Density-matrix conditions for a cube in the attractive Hubbard model

The eight sites have one orbital each, and the 12 bonds are 1–2–3–4, 5–6–7–8, 1–4, 1–5, 2–6, 3–7, 4–8 and 5–8. The Hamiltonian is H = −t Σ hᵢⱼ + U Σ nᵢ↑nᵢ↓, where hᵢⱼ = Σσ (c†ᵢσ cⱼσ + h.c.) hops along a bond. Here t = 1 and U = −6, so energies are in units of t.

We bound E₀, the lowest energy of this finite lattice model with eight electrons and any spin, by minimizing ⟨H⟩ under conditions that every two-electron density matrix obeys. The dual solutions are verified in interval arithmetic.

Bounds are rounded outwards (lower ones down, upper ones up, after a tiny safety margin that can shift even round values). Gaps, gains and their percentages come from the printed numbers.

The one-electron levels are ±3 and ±1 (three times), so eight free electrons close a shell below a gap of 2.000. The best determinant found gives E₀ ≤ −27.640 and a Lanczos vector of spin 0 over 4900 determinants gives E₀ ≤ −28.393, a correlation energy of 0.753.

Averaged over spin rotations and the 48 permutations of the sites that preserve H, the one- and two-electron density matrices have 55 distinct entries, which fix ⟨H⟩ and are tied by ⟨Σnᵢ⟩ = 8 and ⟨c†c(Σnᵢ − 8)⟩ = 0. Condition D asks for ⟨A†A⟩ ≥ 0 for every combination A of products cc, which gives blocks of 36 singlet and 28 triplet pairs. Alone, it lets all 28 electron pairs take the ground state of two electrons with the one-body terms divided by 7. That energy is at least −6.0410 for a singlet and −0.5715 for a triplet, so E₀ ≥ 28×(−6.0410) = −169.1480.

Q does the same for c†c†, and G for c†c less a constant, with 64 charge and 64 spin operators. T1 and T2 ask for ⟨A†A + AA†⟩ ≥ 0 with A made of ccc or of c†cc, in which three-electron terms cancel; T2 has 512 spin-½ and 224 spin-3/2 operators. Symmetry splits the blocks further.

conditions | largest block | seconds | E₀ ≥ | gap/correlation energy
DQ | 10 | 0.04 | −168.001 | 18540%
DG | 12 | 0.07 | −29.155 | 101%
DQG | 12 | 0.09 | −29.125 | 97%
DQG + T1 | 26 | 0.2 | −28.842 | 60%
DQG + T2 terms within a bond | 14 | 0.1 | −29.125 | 97%
DQG + T2 terms on any two sites | 32 | 0.2 | −28.846 | 60%
DQG + T1 + T2 | 80 | 1.3 | −28.564 | 23%

The optima found violate the missing conditions by these lowest eigenvalues, for A with a unit vector of coefficients over distinct products of spin orbitals.

optimum | Q (singlet, triplet) | G (charge, spin) | T1 (spin ½, 3/2) | T2 (spin ½, 3/2)
D | −0.28, −0.20 | −3.6, −4.0 | −0.81, −0.74 | −4.0, −4.0
DQ | imposed | ≈ 0, −3.0 | −0.50, −0.50 | −3.0, −3.0
DG | −0.068, −0.00074 | imposed | −0.15, −0.047 | −0.21, −0.13
DQG | imposed | imposed | −0.14, −0.039 | −0.20, −0.14
DQG + T1 | imposed | imposed | imposed | −0.034, −0.022

A most violated T2 operator at the DQG optimum has 0%, 25% and 75% of its weight on one, two and three sites. Of the 0.561 that T1 and T2 gain together, T1 alone brings 50% and T2 within bonds 0%. Taking one block out of DQG lowers its unrounded bound by 138.875 for G's spin block, 0.096 for G's charge block, 0.029 for D's singlets and 0.029 for Q's singlets, and by under 0.001 for D's triplets or Q's triplets. Some of the uncertified optimal moments compare with the symmetry-averaged trial state's as follows.

moment | DQ | DQG | all five | trial state
⟨n₁↑n₁↓⟩ | 3.500 | 0.431 | 0.427 | 0.426
⟨h₁₂⟩ | 0.000 | 0.703 | 0.672 | 0.660
⟨S₁·S₂⟩ | 0.000 | −0.029 | −0.030 | −0.031
natural occupation 3 | 1.000 | 1.615 | 1.533 | 1.517
natural occupation 4 | 1.000 | 1.615 | 1.533 | 1.517
natural occupation 5 | 1.000 | 0.385 | 0.468 | 0.483
natural occupation 6 | 1.000 | 0.385 | 0.468 | 0.483

As the electron number N varies, the first three rungs give these lower bounds.

N | best determinant | trial spin | E₀ ≤ | DQ | DG | DQG | last gap/correlation energy
4 | −14.146 | 0 | −15.276 | −37.350 | −15.416 | −15.416 | 12%
5 | −16.065 | 1/2 | −16.987 | −61.259 | −18.973 | −18.973 | 215%
6 | −20.860 | 0 | −21.992 | −91.188 | −22.461 | −22.459 | 41%
7 | −22.503 | 1/2 | −23.599 | −126.975 | −25.865 | −25.855 | 206%
8 | −27.640 | 0 | −28.393 | −168.001 | −29.155 | −29.125 | 97%
9 | −28.503 | 1/2 | −29.599 | −132.975 | −32.065 | −31.855 | 206%
10 | −32.860 | 0 | −33.992 | −103.188 | −34.758 | −34.459 | 41%